Certifying the spin gap of a C₁₁H₁₁ radical with one heptagon in the Hubbard model

The molecule is C₁₁H₁₁, with the SMILES [CH2]C1=C(C=C)C(=C)C=CC=C1. Its 11 carbons, numbered in that order, have one π orbital each, and the 11 bonds are 1–2–3–4–5, 6–7, 8–9–10–11, 2–11, 3–6 and 6–8. The Hamiltonian is H = −t Σ hᵢⱼ + U Σ nᵢ↑nᵢ↓, where hᵢⱼ = Σσ (c†ᵢσ cⱼσ + h.c.) hops along a bond. Here t = 1 and U = 6, so energies are in units of t.

For 11 π electrons in this finite lattice model, E(S) is the lowest energy with total spin S. Which spin lies lowest, and by how much?

Bounds are rounded outwards (lower ones down, upper ones up). Gaps and percentages come from the rounded numbers.

The Hückel levels are −2.27194, −1.54843, −1.53209, −1, −0.34730, 0, 0.43803, 1, 1.17706, 1.87939 and 2.20529, so 11 free electrons leave an open shell, with one in the orbital at 0. That level is spanned by |1⟩ − |3⟩ + |5⟩ + |7⟩. The odd ring on atoms 2, 3, 6, 8, 9, 10 and 11 puts the graph outside Lieb's theorem. The table has the first four of the six possible spins.

S | multiplets | free electrons | E(S) ≤ (Lanczos vector)
1/2 | 104,544 | −13.40 | −4.485
3/2 | 81,675 | −12.61 | −4.268
5/2 | 24,200 | −10.61 | −3.498
7/2 | 2,904 | −7.91 | −2.612

The trial states suggest Δ = E(3/2) − E(1/2) ≈ 0.217, but a positive lower bound on Δ needs a lower bound on E(3/2) above −4.485. We minimize ⟨H⟩ over moments for which ⟨A†B⟩ is a positive semidefinite matrix, and verify the dual solution in interval arithmetic. The sector enters as ⟨A†Z⟩ = 0 for Z = Σnᵢ − 11 and the total Sᶻ − S and S⁺, which annihilate a multiplet's top state. Moments are averaged over the symmetry (1↔7, 2↔6, 8↔11, 9↔10). Rung 0 draws A and B from 1, cᵢσ, nᵢ, nᵢ↑nᵢ↓, cᵢ↑cᵢ↓ and the spins Sᵢ, and each later rung adds a family, all together with adjoints, spin-rotated images and i ↔ j.

rung | added | moments | seconds | E(1/2) ≥ | E(3/2) ≥ | Δ ≥ | Δ ≤
0 | – | 412 and 412 | 0.7 | −13.387 | −12.594 | −8.109 | 9.119
1 | nᵢ↓cᵢ↑ on the 11 atoms | 590 and 590 | 0.9 | −5.600 | −5.125 | −0.640 | 1.332
2 | Sᶻᵢcⱼ↑ + S⁻ᵢcⱼ↓ on the 11 bonds | 1234 and 1234 | 5.4 | −4.927 | −4.619 | −0.134 | 0.659
3 | Sᶻᵢcₖ↑ + S⁻ᵢcₖ↓ on the 14 pairs i, k two bonds apart | 2681 and 2681 | 33 | −4.734 | −4.510 | −0.025 | 0.466
4 | three-site density matrices, ρ ⪰ 0 on the 14 connected triples | 3637 and 3637 | 86 | −4.726 | −4.488 | −0.003 | 0.458
5 | c†ᵢσ cⱼσ′ and cᵢσ cⱼσ′ on the 11 bonds | 4332 and 4332 | 87 | −4.717 | −4.480 | 0.005 | 0.449

Rung 5 is the first to prove Δ > 0, and the last bracket is 205% as wide as the expected gap. For the other spins, rung 1 without the condition on S⁺ gives E(S) ≥ −4.379 for all S ≥ 5/2. So the ground state is a doublet, and these bounds put every other spin at least 0.005 higher. The differences of each rung's two lower bounds, 0.475, 0.308, 0.224, 0.238 and 0.237 from rung 1 on, are only estimates. At rung 2, a rotation-invariant mixture with only ⟨S²⟩ ≥ 15/4 has 627 moments and gives E(3/2) ≥ −5.026, a loss of 0.407. Keeping Sᶻ = 3/2 but dropping the condition on S⁺ gives −4.638, a loss of 0.019.

Some uncertified moments at rung 5, beside the symmetry-averaged trial states', are:

moment | S = 1/2, optimum | S = 1/2, trial | S = 3/2, optimum | S = 3/2, trial
⟨Sᶻ₁⟩ | 0.182 | 0.181 | 0.356 | 0.365
⟨Sᶻ₂⟩ | −0.072 | −0.099 | −0.080 | −0.175
⟨Sᶻ₃⟩ | 0.144 | 0.241 | 0.214 | 0.295
⟨Sᶻ₄⟩ | −0.075 | −0.120 | −0.079 | −0.147
⟨Sᶻ₅⟩ | 0.154 | 0.222 | 0.244 | 0.245
⟨Sᶻ₈⟩ | 0.039 | 0.025 | 0.214 | 0.312
⟨Sᶻ₉⟩ | −0.010 | −0.029 | 0.071 | 0.051
⟨h₁₂⟩ | 0.840 | 0.922 | 0.708 | 0.772
⟨h₂₃⟩ | 0.671 | 0.592 | 0.644 | 0.583
⟨h₂,₁₁⟩ | 0.655 | 0.528 | 0.777 | 0.757
⟨h₃₄⟩ | 0.717 | 0.662 | 0.718 | 0.664
⟨h₄₅⟩ | 0.923 | 0.946 | 0.880 | 0.948
⟨h₈₉⟩ | 0.927 | 0.972 | 0.677 | 0.490
⟨h₉,₁₀⟩ | 0.707 | 0.569 | 0.881 | 0.982
electrons per orbital at −1.00000 | 1.525 | 1.501 | 1.483 | 1.503
electrons per orbital at −0.34730 | 1.326 | 1.345 | 1.089 | 1.034
electrons per orbital at 0.00000 | 0.998 | 1.000 | 1.000 | 1.000
electrons per orbital at 0.43803 | 0.646 | 0.625 | 0.877 | 0.950
electrons per orbital at 1.00000 | 0.470 | 0.519 | 0.523 | 0.511

For other values of U the first rungs give these lower bounds on Δ.

U | E(1/2) ≤ | E(3/2) ≤ | difference | rung 1 | rung 2
1 | −10.932 | −10.340 | 0.592 | 0.455 | 0.523
2 | −8.916 | −8.454 | 0.462 | 0.058 | 0.278
4 | −6.114 | −5.811 | 0.303 | −0.481 | −0.031
8 | −3.498 | −3.329 | 0.169 | −0.633 | −0.150
16 | −1.822 | −1.735 | 0.087 | −0.428 | −0.104